Density-matrix conditions for a 10-site piece of the triangular lattice in the extended Hubbard model

The sites, with one orbital each, lie on a triangular grid:

   1
 2   3       4
   5   6   7   8
     9  10

The 16 nearest-neighbour bonds are 1–2–3, 5–6–7–8, 9–10, 1–3, 2–5, 3–5, 3–6, 4–7, 4–8, 5–9, 6–9, 6–10 and 7–10. The Hamiltonian is H = −t Σ hᵢⱼ + U Σ nᵢ↑nᵢ↓ + V Σ (nᵢ − 1)(nⱼ − 1), where hᵢⱼ = Σσ (c†ᵢσ cⱼσ + h.c.) hops along a bond. Here t = −1, U = 6 and V = 3 on the bonds, so energies are in units of |t|.

We bound E₀, the lowest energy of this finite lattice model with 11 electrons and any spin, by minimizing ⟨H⟩ under conditions that every two-electron density matrix obeys. The dual solutions are verified in interval arithmetic.

Bounds are rounded outwards (lower ones down, upper ones up, after a tiny safety margin that can shift even round values). Gaps, gains and their percentages come from the printed numbers.

The one-electron levels are −2.038, −1.860, −1.452, −1, −0.816, −0.383, 0.139, 1.507, 2.334 and 3.568, so 11 free electrons leave an open shell, with one in the orbital at −0.383. The best determinant found gives E₀ ≤ −2.983 and a Lanczos vector of spin 1/2 over 52,920 determinants gives E₀ ≤ −4.493, a correlation energy of 1.510.

Averaged over spin rotations and the symmetry (4↔8), the one- and two-electron density matrices have 1883 distinct entries, which fix ⟨H⟩ and are tied by ⟨Σnᵢ⟩ = 11 and ⟨c†c(Σnᵢ − 11)⟩ = 0. Condition D asks for ⟨A†A⟩ ≥ 0 for every combination A of products cc, which gives blocks of 55 singlet and 45 triplet pairs. Alone, it lets all 55 electron pairs take the ground state of two electrons with the one-body terms divided by 10, after the products of charges are expanded. That energy is at least −2.5763 for a singlet and −2.5762 for a triplet, so E₀ ≥ 48 + 55×(−2.5763) = −93.6965. This puts 5.56 electrons in one orbital.

Q does the same for c†c†, and G for c†c less a constant, with 100 charge and 100 spin operators. T1 and T2 ask for ⟨A†A + AA†⟩ ≥ 0 with A made of ccc or of c†cc, in which three-electron terms cancel. Here their terms lie on at most two sites or on one of the 26 connected triples. Symmetry splits the blocks further.

conditions | largest block | seconds | E₀ ≥ | gap/correlation energy
DQ | 46 | 2.4 | −37.001 | 2153%
DG | 82 | 4.3 | −5.533 | 69%
DQG | 82 | 4.2 | −5.404 | 60%
DQG + T1 | 120 | 8.5 | −5.267 | 51%
DQG + T2 terms within a bond | 96 | 6.2 | −5.402 | 60%
DQG + T2 terms on any two sites | 228 | 7.9 | −5.377 | 59%
DQG + T1 + T2 | 369 | 29 | −5.138 | 43%

The optima found violate the missing conditions by these lowest eigenvalues, for A with a unit vector of coefficients over distinct products of spin orbitals.

optimum | Q (singlet, triplet) | G (charge, spin) | T1 (spin ½, 3/2) | T2 (spin ½, 3/2)
D | −4.5, −4.5 | −25, −25 | −4.5, −4.4 | −25, −25
DQ | imposed | −2.4, −0.92 | −0.50, −0.50 | −2.4, −0.93
DG | −0.14, −0.036 | imposed | −0.11, −0.018 | −0.12, −0.024
DQG | imposed | imposed | −0.023, −0.020 | −0.034, −0.021
DQG + T1 | imposed | imposed | imposed | −0.025, −0.013

A most violated T2 operator at the DQG optimum has 2%, 71% and 27% of its weight on one, two and three sites. Of the 0.266 that T1 and T2 gain together, T1 alone brings 52% and T2 within bonds 1%. Taking one block out of DQG lowers its unrounded bound by 31.597 for G's charge block, 0.531 for G's spin block, 0.102 for Q's singlets, 0.031 for Q's triplets, 0.009 for D's singlets and 0.004 for D's triplets. Some of the uncertified optimal moments compare with the symmetry-averaged trial state's as follows.

moment | DQ | DQG | all five | trial state
⟨n₁⟩ | 1.000 | 1.068 | 1.082 | 1.054
⟨n₂⟩ | 1.000 | 1.169 | 1.158 | 1.191
⟨n₃⟩ | 1.000 | 1.120 | 1.102 | 1.142
⟨n₄⟩ | 1.500 | 1.151 | 1.153 | 1.133
⟨n₅⟩ | 1.000 | 0.965 | 0.989 | 0.918
⟨n₁↑n₁↓⟩ | 0.000 | 0.171 | 0.183 | 0.190
⟨n₂↑n₂↓⟩ | 0.000 | 0.236 | 0.243 | 0.287
⟨n₃↑n₃↓⟩ | 0.000 | 0.263 | 0.247 | 0.297
⟨n₄↑n₄↓⟩ | 0.500 | 0.223 | 0.228 | 0.219
⟨n₅↑n₅↓⟩ | 0.000 | 0.152 | 0.181 | 0.167
⟨h₁₂⟩ | 0.000 | −1.064 | −1.059 | −1.240
⟨h₁₃⟩ | 0.000 | −0.843 | −0.849 | −0.815
⟨h₂₃⟩ | 0.000 | −0.734 | −0.707 | −0.749
⟨h₂₅⟩ | 0.000 | −0.664 | −0.686 | −0.591
⟨h₃₅⟩ | 0.000 | −0.537 | −0.540 | −0.574
⟨S₁·S₂⟩ | 0.000 | −0.253 | −0.241 | −0.268
⟨S₁·S₃⟩ | 0.000 | −0.136 | −0.139 | −0.084
⟨S₂·S₃⟩ | 0.000 | −0.085 | −0.062 | −0.049
⟨S₂·S₅⟩ | 0.000 | −0.101 | −0.099 | −0.055
natural occupation 5 | 1.000 | 1.670 | 1.663 | 1.806
natural occupation 6 | 1.000 | 1.119 | 1.089 | 1.084
natural occupation 7 | 1.000 | 0.453 | 0.468 | 0.267

As the electron number N varies, the first three rungs give these lower bounds.

N | best determinant | trial spin | E₀ ≤ | DQ | DG | DQG | last gap/correlation energy
7 | −7.834 | 1/2 | −8.480 | −30.883 | −9.328 | −9.322 | 130%
8 | −9.025 | 1 | −9.886 | −37.890 | −10.762 | −10.756 | 101%
9 | −8.352 | 1/2 | −9.637 | −43.292 | −10.636 | −10.591 | 74%
10 | −6.373 | 0 | −7.857 | −48.001 | −8.853 | −8.759 | 61%
11 | −2.983 | 1/2 | −4.493 | −37.001 | −5.533 | −5.404 | 60%
12 | 1.648 | 0 | 0.283 | −25.402 | −0.668 | −0.424 | 52%
13 | 7.795 | 1/2 | 6.586 | −12.810 | 5.777 | 6.070 | 43%